Quantum bond vibrations in an acyclic C₁₃H₁₅⁻ skeleton

In a Su–Schrieffer–Heeger model without Coulomb terms, 14 π electrons in all, each of spin ½, move on 13 carbon atoms, bonded along 1–2–3–4–5–6–7–8–9–10, 7–13, 8–11–12. The one-electron matrix h has −t on each of the 12 bonds, and each t is the coordinate of its own untruncated oscillator, with the potential (t − 1)²/κ and the quantum ω. In units of an unstrained bond's hopping, κ = 0.5 and ω = 0.1. Enclose the ground energy E, counted from the free oscillators' zero-point energy.

Bounds are rounded outwards (lower ones down, upper ones up), and both terms of a bond's energy are rounded so as to lower it. The tables' gaps come from the printed numbers.

At t = 1, det(x + h) = x(x − 1)²(x + 1)²(x² − 2)(x⁶ − 8x⁴ + 16x² − 2). The occupied Hückel levels are −2.158, −1.792, −1.414, −1.000, −1.000, −0.366, 0, which before rounding give −15.459. A Lewis structure that doubles 1–2, 3–4, 5–6, 7–13, 9–10, 11–12, at t = 1.5, gives E ≤ −6·2.5 = −15.

At any geometry the electrons' energy is at least −tr|X| + μ, with X = h − μ, and tr|X| ≤ tr(A + XA⁻¹X)/2 for every matrix A > 0. That is quadratic in the t's, so H lies above a set of softened harmonic oscillators. For μ = 0 and a diagonal A, each atom adds −A/2. A bond gains −ct², with c the mean of 1/A on its two atoms, and its ground energy is −c/(1 − κc) + (ω/2)(√(1 − κc) − 1).
A = 1.9, as in McClelland's bound, gives E ≥ −13·0.95 − 12(0.7143 + 0.0071) = −21.0068. Better, take A = 1.4 on the four atoms with one bond, 1.9 on the seven atoms with two bonds and 2.3 on the two atoms with three bonds:
three bonds of type 1–2: c = 165/266, 1 − κc = 367/532, energy −0.8992 − 0.0085
one bond of type 1–3: c = 185/322, 1 − κc = 459/644, energy −0.8062 − 0.0078
four bonds of type 2–2: c = 10/19, 1 − κc = 14/19, energy −0.7143 − 0.0071
three bonds of type 2–3: c = 210/437, 1 − κc = 332/437, energy −0.6326 − 0.0065
one bond of type 3–3: c = 10/23, 1 − κc = 18/23, energy −0.5556 − 0.0058
So E ≥ −(4·1.4 + 7·1.9 + 2·2.3)/2 − 3·0.9077 − 1·0.814 − 4·0.7214 − 3·0.6391 − 1·0.5614 = −20.6514.

From above, relaxing the bonds to t = 1 + κp, with p the bond order, moves the levels to −2.76, −2.36, −1.89, −1.42, −1.37, −0.61, 0, at an elastic cost of 2.716. From the unrounded levels, that determinant gives E ≤ −18.138, and mixing in states with one phonon and one electron–hole pair gives E ≤ −18.168 (40 ms). The unrounded levels' HOMO–LUMO gap goes from 0.366 to 0.615. The tables give upper minus lower bound relative to the upper bound's gain over Hückel, here 2.709. The choice A = |X|, with μ at the Fermi level, makes the inequality exact at one geometry. At the relaxed one its diagonal is 1.31, 1.82, 1.67, 1.71, 1.73, 1.64, 2.09, 1.85, 1.81, 1.28, 1.81, 1.28, 1.16. The first two rows are worked above, and each later bound is a separate certificate with a full matrix A.
A | E ≥ | gap
a number | −21.0068 | 105%
by number of bonds | −20.6514 | 92%
|X| with every t ≈ 1.32 | −18.849 | 25%
|X| at the relaxed geometry | −18.313 | 5.4%
optimized (30 ms) | −18.306 | 5.1%

At the relaxed geometry the comparison potential touches the true one and is convex, so for classical nuclei that geometry is the global minimum (to 10⁻⁶ in energy). The optimized A leaves frequencies of 0.59, 0.60, 0.61, 0.63, 0.65, 0.71, 0.75, 0.83, 0.84, 0.85, 0.86, 0.87 times ω. Against the determinant it loses 0.168, 3.9% of that in the potential's minimum and 96.1% in zero-point energy, while the phonon admixture gains 0.030. Uncertified:
bonds | Hückel p | relaxed t | mean t in the lower bound
1–2 | 0.86 | 1.45 | 1.44
2–3 | 0.49 | 1.21 | 1.22
3–4 | 0.76 | 1.41 | 1.40
4–5 | 0.52 | 1.22 | 1.24
5–6 | 0.78 | 1.42 | 1.40
6–7 | 0.45 | 1.19 | 1.20
7–8 | 0.45 | 1.22 | 1.22
7–13 | 0.74 | 1.39 | 1.38
8–9, 8–11 | 0.51 | 1.24 | 1.24
9–10, 11–12 | 0.83 | 1.42 | 1.42

one change | range of relaxed t | E ≥, relaxed A | E ≥, optimized A | E ≤ | gap
ω = 0.03 | as above | −18.192 | −18.191 | −18.148 | 1.6%
ω = 0.3 | as above | −18.661 | −18.608 | −18.219 | 14%
ω = 0.5 | as above | −19.009 | −18.886 | −18.262 | 22%
ω = 1 | as above | −19.879 | −19.518 | −18.345 | 41%
κ = 0.1 | 1.04 to 1.09 | −16.030 | −16.030 | −15.996 | 6.3%
κ = 0.2 | 1.08 to 1.18 | −16.601 | −16.599 | −16.536 | 5.8%
κ = 0.3 | 1.12 to 1.27 | −17.171 | −17.168 | −17.078 | 5.6%
κ = 1.2 | 1.38 to 2.13 | unstable | −22.322 | −22.053 | 4.1%
κ = 1.5 | 1.43 to 2.43 | unstable | −24.069 | −23.746 | 3.9%